A random-field ferromagnet on the two-leg ladder, repeating every 18 sites

The infinite two-leg ladder consists of the integer points (x, y) with y = 0 or 1, with metric R² = x² + y². Spins σ = ±1 have H = −Σ J σσ′ − Σ η σ, with bonds on the pairs at R² = 1. The couplings have period (9,0). A cell's sites are a (0,0), b (1,0), c (2,0), d (3,0), e (4,0), f (5,0), g (6,0), h (7,0), i (8,0), j (0,1), k (1,1), l (2,1), m (3,1), n (4,1), o (5,1), p (6,1), q (7,1), r (8,1). Two letters name a bond, which may cross into the next cell. Unless listed, J = 1 and η = 0.

Sample 1: η = −1 on e, o; η = 1 on m, r; η = −2 on a; η = 2 on g; η = −3 on b, h, p, q; η = 3 on c.
Sample 2: η = −1 on h; η = −2 on a, k, q; η = 2 on o; η = −3 on f, i, n; η = 3 on r.
Sample 3: η = −1 on l; η = 1 on c, d, e; η = −2 on o; η = 2 on i, n; η = −3 on m, r; η = 3 on g.
Sample 4: η = −1 on f, o; η = −2 on h, j, k, l, m; η = 2 on a, e, g, n; η = −3 on b, q; η = 3 on c, i, p.

Bound each sample's ground-state energy per cell, E₀, over all configurations of the infinite lattice.

Per cell, E = −S + 2W, where S is the sum of the strengths |J| and |η|, and W is that sum over the broken (positive) terms. A path of bonds between opposite fields, written [a…b], must break a bond or an end's field. If such paths are weighted so that those through each term add to at most its strength, their total weight is at most W. Those tried here repeat no letter and have at most 6 terms.

Sample 1 has S = 50. Its shortest candidates have 3 terms ([bc], [gh], [gp], [qr]), and the best weights give W ≥ 4. Breaking bc, gh, gp, qr in every cell would pay for these, but gives [air] no break. Allowing up to 4, 5 terms (19, 33 candidates) gives 6, 7.
The certificate puts weight 1 on [bc], [gh], [gp], [qr], [cde], [mno], [bklc]. So E₀ ≥ −50 + 2·7 = −36.
Setting σ = +1 only on c, d, l, m breaks bc, de, kl, mn, g, r (a single letter is a field), so W = 7 and E₀ = −36. The shortest paths proved 57% of W. A ground state can break terms with spare strength only at zero density, and here these are ab, ai, aj, dm, ef, en, fg, fo, hi, hq, ir, jk, jr, lm, op, pq, a, b, h, p, q.

Sample 2 has S = 48. Its shortest candidates have 3 terms ([fo], [ir], [no], [qr]), and the best weights give W ≥ 4. Breaking fo, ir, no, qr in every cell would pay for these, but gives [ajr] no break. Allowing up to 4 terms (10 candidates) gives 5.
The certificate puts weight 1 on [fo], [ir], [no], [qr], [kjr]. So E₀ ≥ −48 + 2·5 = −38.
Setting σ = +1 only on r breaks ir, jr, qr, o, so W = 5 and E₀ = −38. The shortest paths proved 80% of W.

Sample 3 has S = 46. Its shortest candidates have 3 terms ([cl], [dm], [ir], [mn], [no]), and the best weights give W ≥ 5. Breaking cl, dm, ir, mn, no in every cell would pay for these, but gives [efo] no break. Allowing up to 4, 5 terms (16, 33 candidates) gives 6, 9.
The certificate puts weight 1 on [ir], [mn], [no], [edm], [gfo], [cbkl], [dclm], [gpqr], [iajr]. So E₀ ≥ −46 + 2·9 = −28.
Setting σ = +1 on the whole cell breaks l, m, o, r, so W = 9 and E₀ = −28. The shortest paths proved 56% of W. Strength is spare on ab, ef, en, gh, hi, hq, jk, op, g.

Sample 4 has S = 62. Its shortest candidates have 3 terms ([ab], [aj], [bc], [cl], [ef], [fg], [gh], [hi], [mn], [no], [op], [pq]), and the best weights give W ≥ 10. Breaking ab, aj, bc, cl, gh, hi, mn, pq, f, o in every cell would pay for these, but gives [cdm] no break. Allowing up to 4 terms (39 candidates) gives 12.
The certificate puts weight 1 on [ab], [aj], [bc], [cl], [ef], [gh], [hi], [mn], [no], [pq], [edm], [irj]. So E₀ ≥ −62 + 2·12 = −38.
Setting σ = −1 only on b, h, j, k, l, m, q, r breaks ab, aj, bc, cl, dm, gh, hi, ir, mn, pq, f, o, so W = 12 and E₀ = −38. The shortest paths proved 83% of W. Strength is spare on ai, bk, cd, en, fg, fo, gp, hq, jk, kl, lm, op, qr, b, c, g, i, k, l, p, q.

All this took 0.3 s.